A two-electron InP quantum dot in a magnetic field

Two electrons move in a continuous plane with ħω₀ = 3 meV of parabolic confinement and a perpendicular field of 7 T. InP is modelled by one band with m* = 0.08, dielectric constant 12.5 and |g*| = 1.3, taking 1 hartree = 27211.4 meV and μ_B = 0.057884 meV/T as exact. Is the ground state a singlet or a triplet?

Bounds on ε, on energies and on the fields at which levels change order are rounded outwards (lower ones down, upper ones up). Percentages come from the printed bounds.

In meV, ½ħω_c = 0.057884 × 7/0.08 = 5.06485, ħω = √(3² + 5.06485²) = 5.88665, and the effective hartree is 27211.4 × 0.08/12.5² = 13.9322. So the relative motion is p² + r²/4 + λ/r with λ = √(13.9322/5.88665) = 1.53842. If λ/r raises its lowest level of angular momentum m by ε, the energy is 5.88665(2 + m + ε) − 5.06485m, less 1.3 × 0.057884 × 7 = 0.52674 for the triplets of odd m. Only m ≥ 0 can win.

In the free state, Bazley gives ε ≥ min(λ/⟨r⟩, 2), and first order ε ≤ λ⟨r⟩/(2m + 1). The tangent 1/r ≥ 3/2a − r²/2a³ leaves an oscillator.
m | ⟨r⟩ | Bazley | a | tangent | first order
0 | √(π/2) | 1.227 | 1.8 | 1.2820 + 1(√0.4724 − 1), so 0.969 | 1.929
1 | (3/2)√(π/2) | 0.818 | 2.2 | 1.0489 + 2(√0.7110 − 1), so 0.735 | 0.965
2 | (15/8)√(π/2) | 0.654 | 2.6 | 0.8876 + 3(√0.8249 − 1), so 0.612 | 0.724
3 | (35/16)√(π/2) | 0.561 | 2.9 | 0.7957 + 4(√0.8738 − 1), so 0.534 | 0.603
4 | (315/128)√(π/2) | 0.498 | 3.2 | 0.7211 + 5(√0.9061 − 1), so 0.480 | 0.528

Now let f be that state times n powers of r. Rayleigh–Ritz gives upper bounds, and the inner projection λ/r ≥ λ|g⟩⟨g|r|g⟩⁻¹⟨g|, on the functions g = (free Hamiltonian − energy)f, gives lower ones.
m | at λ = 0 | simple bounds | n = 8
0 | 11.773 | [18.996, 23.129] | [20.06677, 20.06678]
1 | 12.068 | [16.883, 17.749] | [17.34087, 17.34088]
2 | 13.417 | [17.266, 17.679] | [17.52736, 17.52737]
3 | 13.712 | [17.014, 17.262] | [17.18479, 17.18480]
4 | 15.061 | [17.992, 18.169] | [18.11947, 18.11948]
The tangent at a = 3.5 puts m = 5 above 17.945 even with the Zeeman term, and rises by about 0.61 for each further m. So the ground state is the m = 3 triplet, with the m = 2 singlet 0.34256 to 0.34258 meV higher. Of the listed m, the simple bounds would leave m = 1 and 3 open.

The first five m have these energies at other fields, where a higher m may lie lower.
B (T) | ħω | λ | m = 0 | m = 1 | m = 2 | m = 3 | m = 4
0 | √(9 + 0²) = 3.000 | 2.155 | [11.457, 11.458] | [12.667, 12.668] | [14.896, 14.897] | [17.459, 17.460] | [20.171, 20.172]
1.75 | √(9 + 1.2662²) = 3.2563 | 2.068 | [12.258, 12.259] | [12.205, 12.206] | [13.515, 13.516] | [14.915, 14.916] | [16.736, 16.737]
3.5 | √(9 + 2.532²) = 3.926 | 1.884 | [14.309, 14.310] | [13.224, 13.225] | [13.971, 13.972] | [14.592, 14.593] | [15.916, 15.917]
10.5 | √(9 + 7.597²) = 8.168 | 1.306 | [26.460, 26.461] | [22.392, 22.393] | [22.344, 22.345] | [21.362, 21.363] | [22.230, 22.231]
14 | √(9 + 10.130²) = 10.565 | 1.148 | [32.948, 32.949] | [27.698, 27.699] | [27.552, 27.553] | [26.057, 26.058] | [26.981, 26.982]
21 | √(9 + 15.195²) = 15.488 | 0.9484 | [45.804, 45.805] | [38.472, 38.473] | [38.316, 38.317] | [35.953, 35.954] | [37.138, 37.139]

These selected pairs of levels provably change order:
m | n | between (T) | width/upper end | time
0 and 1 | 2 | 1.58 and 1.72 | 8.1% | 0.28 s
0 and 1 | 3 | 1.66855 and 1.66900 | 0.027% | 0.23 s
0 and 1 | 4 | 1.66867 and 1.66869 | 0.0012% | 0.23 s
1 and 3 | 8 | 6.51855 and 6.51856 | 0.00015% | 0.25 s
1 and 2 | 8 | 9.51571 and 9.51572 | 0.00011% | 0.37 s